Concavity between exact solutions for a sextic potential in two dimensions

(a) A particle in two dimensions has H = −∇² + V with V = 9r⁶/4 + 3r⁴ − 31r²/2 (ħ²/2m = 1). E₀ is its lowest energy. Enclose E₀ using nearby potentials whose lowest states are known in closed form.
(b) A particle in two dimensions has H = −∇² + V with V = 9r⁶/4 + 3r⁴ − 37r²/2 (ħ²/2m = 1). E₀ is its lowest energy with angular momentum ℓ = 1. The rest is as in (a).

Bounds, including those on roots, are rounded outwards (lower ones down, upper ones up). Gaps and percentages come from the rounded numbers as printed.

(a) The ground state has no node, so work among radial states. Here ∇²ψ = ψ″ + ψ′/r, with weight r.

Let λ be the coefficient of r² in V, here −31/2. The lowest level E(λ) is a minimum of linear functions, so it is concave. With φ = e^(−3r⁴/8 − r²/2),
  Hφ = [(λ + 5)r² + 2]φ
  H(r²φ) = [(λ + 11)r⁴ + 6r² − 4]φ
  H(r⁴φ) = [(λ + 17)r⁶ + 10r⁴ − 16r²]φ
  H(r⁶φ) = [(λ + 23)r⁸ + 14r⁶ − 36r⁴]φ
At λ = −6N − 5, H keeps polynomials of degree N in r², times φ. The N + 1 eigenfunctions so found have at most N nodes, so they are the lowest.

N = 0, λ = −5: E = 2.

N = 1, λ = −11: the matrix [[2, −4], [−6, 6]] has the characteristic polynomial E² − 8E − 12, with lowest root 4 − 2√7, between −1.2916 and −1.2915.

N = 2, λ = −17: the matrix [[2, −4, 0], [−12, 6, −16], [0, −6, 10]] has the characteristic polynomial (E + 6)(E² − 24E + 92), with lowest root −6.

N = 3, λ = −23: the matrix [[2, −4, 0, 0], [−18, 6, −16, 0], [0, −12, 10, −36], [0, 0, −6, 14]] has the characteristic polynomial E⁴ − 32E³ − 136E² + 5120E − 816, with lowest root between −12.4402 and −12.4401.

The chord from N = 1 to 2 lies under the curve, so E₀ ≥ (1/4)(−1.2916) + (3/4)(−6) ≥ −4.8229. The chord from N = 3 to 2, continued, lies over it: E₀ ≤ (5/4)(−6) − (1/4)(−12.4402) ≤ −4.3899. The chord from N = 0 to 1, continued, lies over it: E₀ ≤ (7/4)(−1.2915) − (3/4)(2) ≤ −3.7601.

A rough trial state does no better. Take ψ = (1 + 5r²)φ with φ = e^(−3r²/2), so that ψ′/φ = 7r − 15r³. Averaging over the normalized φ², ⟨rⁿ⁺²⟩/⟨rⁿ⟩ = (n + 2)/6, so ⟨r²⟩ = 1/3, ⟨r⁴⟩ = 2/9, ⟨r⁶⟩ = 2/9, ⟨r⁸⟩ = 8/27 and ⟨r¹⁰⟩ = 40/81. Then
  norm = ⟨25r⁴ + 10r² + 1⟩ = 50/9 + 10/3 + 1 = 89/9
  kinetic = ⟨225r⁶ − 210r⁴ + 49r²⟩ = 50 − 140/3 + 49/3 = 59/3
  potential = ⟨225r¹⁰/4 + 195r⁸/2 − 1421r⁶/4 − 152r⁴ − 31r²/2⟩ = 250/9 + 260/9 − 1421/18 − 304/9 − 31/6 = −551/9
and E₀ ≤ (59/3 − 551/9)/(89/9) = −374/89 < −4.2022.

So −4.8229 ≤ E₀ ≤ −4.3899, a gap of 7.5% of the zero-point energy (5.77). Numerically (uncertified) E₀ ≈ −4.66514. On the same scale the lower bound misses it by 2.7%, and the upper bounds −4.3899, −3.7601 and −4.2022 by 4.8%, 16% and 8.0%.

(b) Writing ψ = re^(iθ)f(r) makes f a radial function in 4 dimensions, with ∇²f = f″ + 3f′/r and weight r³.

Let λ be the coefficient of r² in V, here −37/2. With φ = e^(−3r⁴/8 − r²/2),
  Hφ = [(λ + 8)r² + 4]φ
  H(r²φ) = [(λ + 14)r⁴ + 8r² − 8]φ
  H(r⁴φ) = [(λ + 20)r⁶ + 12r⁴ − 24r²]φ
  H(r⁶φ) = [(λ + 26)r⁸ + 16r⁶ − 48r⁴]φ
At λ = −6N − 8, H keeps polynomials of degree N in r², times φ.

N = 0, λ = −8: E = 4.

N = 1, λ = −14: the matrix [[4, −8], [−6, 8]] has the characteristic polynomial E² − 12E − 16, with lowest root 6 − 2√13, between −1.2112 and −1.2111.

N = 2, λ = −20: the matrix [[4, −8, 0], [−12, 8, −24], [0, −6, 12]] has the characteristic polynomial E³ − 24E² − 64E + 1344, with lowest root between −7.611 and −7.6109.

N = 3, λ = −26: the matrix [[4, −8, 0, 0], [−18, 8, −24, 0], [0, −12, 12, −48], [0, 0, −6, 16]] has the characteristic polynomial E⁴ − 40E³ − 160E² + 10048E − 7680, with lowest root between −15.3293 and −15.3292.

The chord from N = 1 to 2 lies under the curve, so E₀ ≥ (1/4)(−1.2112) + (3/4)(−7.611) ≥ −6.0111. The chord from N = 3 to 2, continued, lies over it: E₀ ≤ (5/4)(−7.6109) − (1/4)(−15.3293) ≤ −5.6813. The chord from N = 0 to 1, continued, lies over it: E₀ ≤ (7/4)(−1.2111) − (3/4)(4) ≤ −5.1194.

A rough trial state does no better. Take f = φ = r² e^(−2r²), so that f′/φ = 2/r − 4r. Averaging over the normalized φ², ⟨rⁿ⁺²⟩/⟨rⁿ⟩ = (n + 8)/8, so ⟨1/r²⟩ = 4/3, ⟨r²⟩ = 1, ⟨r⁴⟩ = 5/4 and ⟨r⁶⟩ = 15/8. Then
  kinetic = ⟨16r² − 16 + 4/r²⟩ = 16 − 16 + 16/3 = 16/3
  potential = ⟨9r⁶/4 + 3r⁴ − 37r²/2⟩ = 135/32 + 15/4 − 37/2 = −337/32
and E₀ ≤ 16/3 − 337/32 = −499/96 < −5.1979.

So −6.0111 ≤ E₀ ≤ −5.6813, a gap of 4.0% of the height above the bottom of the well (8.16). Numerically (uncertified) E₀ ≈ −5.89004. On the same scale the lower bound misses it by 1.5%, and the upper bounds −5.6813, −5.1194 and −5.1979 by 2.6%, 9.4% and 8.5%.